Thermal correlation of the spin-½ XXZ model on the kagome lattice with two types of bond at T = 8

The infinite kagome lattice has sites A, B and C in each cell (x,y). With a bare letter meaning cell 0, the bonds of type 1 are the translates of A–B, A–C and B–C; those of type 2 are the translates of A–B(−1,0), A–C(0,−1) and B–C(1,−1). Each site has Pauli matrices X, Y, Z, and H is the sum of XᵢXⱼ + YᵢYⱼ − 2 ZᵢZⱼ over bonds of type 1 and (1/2) XᵢXⱼ + (1/2) YᵢYⱼ − ZᵢZⱼ over bonds of type 2. Bound ⟨Z₁Z₂⟩, where spin 1 is on A and spin 2 is on B, in any equilibrium state at temperature T = 8 that has all of H's symmetries.

Bounds are rounded outwards (lower ones down, upper ones up), unless marked "about". Gaps come from the printed numbers.

In equilibrium no local operator a can lower the free energy, which gives the energy–entropy balance ⟨a†[H,a]⟩/T ≥ ⟨a†a⟩ ln(⟨a†a⟩/⟨aa†⟩). The right side is convex, and so at least its tangent (1 + t)⟨a†a⟩ − c⟨aa†⟩ whenever c ≥ eᵗ.

Number the nearby sites 3 = C, 4 = B(−1,0), 5 = C(0,−1), 6 = A(1,0), 7 = C(1,−1). Then [H, X₁] = −2iZ₁Y₂ − 4iY₁Z₂ − 2iZ₁Y₃ − 4iY₁Z₃ − iZ₁Y₄ − 2iY₁Z₄ − iZ₁Y₅ − 2iY₁Z₅ and [H, Z₁] = −2iY₁X₂ + 2iX₁Y₂ − 2iY₁X₃ + 2iX₁Y₃ − iY₁X₄ + iX₁Y₄ − iY₁X₅ + iX₁Y₅, and so on. Symmetry, with complex conjugation, reduces the averages needed below to m₁ = ⟨Z₁Z₂⟩, m₂ = ⟨X₁X₂⟩, m₃ = ⟨X₁X₄⟩, m₄ = ⟨Z₁Z₄⟩, m₅ = ⟨X₂X₄⟩, m₆ = ⟨X₂X₅⟩, m₇ = ⟨Z₂Z₄⟩ and m₈ = ⟨Z₂Z₅⟩. Each inequality is scaled to whole numbers.

For a lower bound:
a = X₂ + X₁ + iY₁Z₂ + iZ₁Y₂ has ⟨a†a⟩ = 4 − 4m₁ + 8m₂, ⟨aa†⟩ = 4 + 4m₁ and ⟨a†[H,a]⟩ = −24 + 24m₁ − 80m₂ − 16m₃ + 16m₄ − 8m₅ − 8m₆ − 8m₇ − 8m₈, and with t = −1/8, c = 23/26 gives −77 + 261m₁ − 442m₂ − 52m₃ + 52m₄ − 26m₅ − 26m₆ − 26m₇ − 26m₈ ≥ 0.
a = X₂ − X₁ − iY₁Z₂ + iZ₁Y₂ has ⟨a†a⟩ = 4 − 4m₁ − 8m₂, ⟨aa†⟩ = 4 + 4m₁ and ⟨a†[H,a]⟩ = −8 + 8m₁ + 16m₂ − 16m₃ + 16m₄ + 8m₅ + 8m₆ − 8m₇ − 8m₈, and with t = 1/2, c = 5/3 gives −1 + 41m₁ + 42m₂ − 6m₃ + 6m₄ + 3m₅ + 3m₆ − 3m₇ − 3m₈ ≥ 0.
The positive operator (1 + X₁X₄)(1 + Y₁Y₄) gives 1 + 2m₃ − m₄ ≥ 0.
The positive operator (1 + Z₂Z₄)(1 − Z₁Z₄) gives 1 − m₁ − m₄ + m₇ ≥ 0.
Added with weights 2, 21, 113, 113, these make 51 + 1270m₁ − 2m₂ − 4m₃ + 4m₄ + 11m₅ + 11m₆ − 2m₇ − 115m₈ ≥ 0. As no m exceeds 1 in size, m₁ ≥ −20/127, about −0.157.

For an upper bound:
a = X₂ − X₁ + iY₁Z₂ − iZ₁Y₂ has ⟨a†a⟩ = 4 + 4m₁, ⟨aa†⟩ = 4 − 4m₁ − 8m₂ and ⟨a†[H,a]⟩ = 8 + 40m₁ − 16m₂ − 16m₃ + 16m₄ + 8m₇ + 8m₈, and with t = 3/2, c = 9/2 gives 9 − 23m₁ − 38m₂ − 2m₃ + 2m₄ + m₇ + m₈ ≥ 0.
a = X₂ + X₁ − iY₁Z₂ − iZ₁Y₂ has ⟨a†a⟩ = 4 + 4m₁, ⟨aa†⟩ = 4 − 4m₁ + 8m₂ and ⟨a†[H,a]⟩ = 24 + 56m₁ − 16m₂ − 16m₃ + 16m₄ + 8m₇ + 8m₈, and with t = 2, c = 15/2 gives 21 − 35m₁ + 58m₂ − 2m₃ + 2m₄ + m₇ + m₈ ≥ 0.
The positive operator (1 + X₁X₄)(1 + Y₁Y₄) gives 1 + 2m₃ − m₄ ≥ 0.
Added with weights 17, 11, 28, these make 412 − 776m₁ − 8m₂ + 28m₄ + 28m₇ + 28m₈ ≥ 0. As no m exceeds 1 in size, m₁ ≤ 63/97, about 0.649.

Imposing this for every a on k connected sites, at 12 equally spaced t up to ±1.1, with stationarity and positive density matrices on k + 1 sites, is a semidefinite program. Gaps are relative to a 14-site cluster's uncertified 0.28.
k | shapes of k sites | unknown averages | m₁ ≥ | m₁ ≤ | gap | time
1 | 1 | 4 | −1.000 | 1.000 | 714% | 0.1 s
2 | 2 | 8 | 0.089 | 0.553 | 166% | 0.3 s
3 | 4 | 98 | 0.181 | 0.408 | 81% | 4 s

At k = 3, the range is [−0.334, 1.000] without the balance inequalities, [0.157, 1.000] with only the negative t, [0.134, 0.409] with only the positive t, and [0.174, 0.421] with four t up to ±0.9. Leaving out stationarity changes neither end by as much as 0.001. At other temperatures, with the t spaced to suit, it is [0.061, 0.072] at T = 32, [0.113, 0.165] at T = 16, [0.222, 0.799] at T = 4 and [0.280, 0.984] at T = 2.